An organic radical with 7 nuclei, in a field

An electron spin 1/2 has H = 70 Sᶻ + Σ A S·I (model values, MHz) with 1 × ³¹P (I = 1/2, A = 60), 1 × ²H (I = 1, A = 40), 4 × ¹⁹F (I = 1/2, A = 2) and 1 × ¹⁹F (I = 1/2, A = 1). Bound the lowest energy E at M = Sᶻ + Σ Iᶻ = −5/2, −1/2 and 3/2.

Bounds are rounded outwards (lower ones down, upper ones up), and the pieces' minima and the coefficients in Hψ/ψ are rounded down. Gains and percentages come from the printed bounds.

A star of bonds has no sign problem, so by Perron–Frobenius each group's total spin K is maximal in the lowest state, K = (1/2, 1, 2, 1/2). Give each a piece A S·K + βSᶻ − μm, with m = Sᶻ + Kᶻ. These sum to H − μM if Σβ = 70 + 3μ, and then E ≥ μM + the sum of their minima. Their lower Breit–Rabi levels are −A/4 − μm − ½√(A²(K+½)² + 2Aβm + β²), or AK/2 ± β/2 − μm in the stretched states m = ±(K+½). With μ = 0, β = (46, 23, 0, 1) gives E ≥ −52.803 − 45.529 − 3.000 − 0.958 = −102.29 at every M.

Barta's bound is E ≥ min Hψ/ψ for any ψ > 0, with the off-diagonal elements made negative. View a group as 2K qubits with n up, and take ψ = Π zⁿ. To the diagonal energy, flip-flops add −Σ|A|z(2K − n)/2 with the electron up, and −Σ|A|n/(2z) with it down.

M = −5/2. The basis state Sᶻ = −1/2, Kᶻ = (1/2, 0, −2, −1/2) gives E ≤ −(70 + 60×1/2 − 2×2 − 1×1/2)/2 = −47.75. With μ = −10 the minima are:
  A = 60, β = 20.9, at m = 0: −15 − ½√(60² + 20.9²) ≥ −46.768
  A = 40, β = 34.2, at m = 1/2: −10 + 5 − ½√(60² + 1368 + 34.2²) ≥ −44.172
  A = 2, β = −5.6, at m = −3/2: −0.5 − 15 − ½√(5² + 33.6 + 5.6²) ≥ −20.243
  A = 1, β = −9.5, at m = 0: −0.25 − ½√(1² + 9.5²) ≥ −5.027
So E ≥ −46.768 − 44.172 − 20.243 − 5.027 + 25 = −91.21. With z = (1.5, 1, 0.026, 1), Hψ/ψ is at least:
  electron up, Σn = 1: −87.854 + 75n₁ + 40n₂ + 1.026n₃ + n₄, least at (0, 0, 0, 1): −86.854
  electron down, Σn = 2: 2.25 − 50n₁ − 40n₂ − 39.462n₃ − n₄, least at (1, 1, 0, 0): −87.75
So E ≥ −87.75 by Barta. Diagonalizing 12 states certifies [−70.1954, −70.1953], with ⟨Kᶻ⟩ ≈ (0.23, 0.06, −2.00, −0.50).

M = −1/2. The basis state Sᶻ = −1/2, Kᶻ = (1/2, 1, −1, −1/2) gives E ≤ −(70 + 60×1/2 + 40×1 − 2×1 − 1×1/2)/2 = −68.75. With μ = −1 the minima are:
  A = 60, β = 42, at m = 0: −15 − ½√(60² + 42²) ≥ −51.620
  A = 40, β = 19, at m = 1/2: −10 + 0.5 − ½√(60² + 760 + 19²) ≥ −43.855
  A = 2, β = 6, at m = −3/2: −0.5 − 1.5 − ½√(5² − 36 + 6²) ≥ −4.500
  A = 1, β = 0, at m = −1 (stretched): 0.25 + 0 − 1 ≥ −0.750
So E ≥ −51.620 − 43.855 − 4.500 − 0.750 + 0.5 = −100.225. With z = (1.6, 1.6, 1.1, 1), Hψ/ψ is at least:
  electron up, Σn = 3: −119.15 + 78n₁ + 52n₂ + 2.1n₃ + n₄, least at (0, 0, 2, 1): −113.95
  electron down, Σn = 4: 2.25 − 48.75n₁ − 32.5n₂ − 1.91n₃ − n₄, least at (1, 2, 1, 0): −113.41
So E ≥ −113.95 by Barta. Diagonalizing 23 states certifies [−82.3542, −82.3541], with ⟨Kᶻ⟩ ≈ (0.44, 0.96, −1.00, −0.50).

M = 3/2. The basis state Sᶻ = −1/2, Kᶻ = (1/2, 1, 1, −1/2) gives E ≤ −(70 + 60×1/2 + 40×1 + 2×1 − 1×1/2)/2 = −70.75. With μ = −0.6 the minima are:
  A = 60, β = 43, at m = 0: −15 − ½√(60² + 43²) ≥ −51.909
  A = 40, β = 20.2, at m = 1/2: −10 + 0.3 − ½√(60² + 808 + 20.2²) ≥ −44.399
  A = 2, β = 4, at m = 1/2: −0.5 + 0.3 − ½√(5² + 8 + 4²) ≥ −3.700
  A = 1, β = 1, at m = 0: −0.25 − ½√(1² + 1²) ≥ −0.958
So E ≥ −51.909 − 44.399 − 3.700 − 0.958 − 0.9 = −101.866. With z = (1.6, 1.7, 52, 1), Hψ/ψ is at least:
  electron up, Σn = 5: −326.75 + 78n₁ + 54n₂ + 53n₃ + n₄, least at (0, 0, 4, 1): −113.75
  electron down, Σn = 6: 2.25 − 48.75n₁ − 31.765n₂ − 1.02n₃ − n₄, least at (1, 2, 3, 0): −113.09
So E ≥ −113.75 by Barta. Diagonalizing 19 states certifies [−83.9711, −83.9710], with ⟨Kᶻ⟩ ≈ (0.45, 0.96, 1.00, −0.50).

Each bound's distance from the upper end of E's enclosure, relative to that end's gain below the basis state. The last two bounds optimize a log ψ that is quadratic in the n's:
M | gain | pieces | Barta | quadratic, lower | quadratic, upper
−5/2 | 22.4453 | 94% | 78% | −70.1954 (<0.01%) | −70.1953 (<0.01%)
−1/2 | 13.6041 | 131% | 232% | −82.77 (3.1%) | −82.3540 (<0.01%)
3/2 | 13.221 | 135% | 225% | −84.16 (1.4%) | −83.9710 (<0.01%)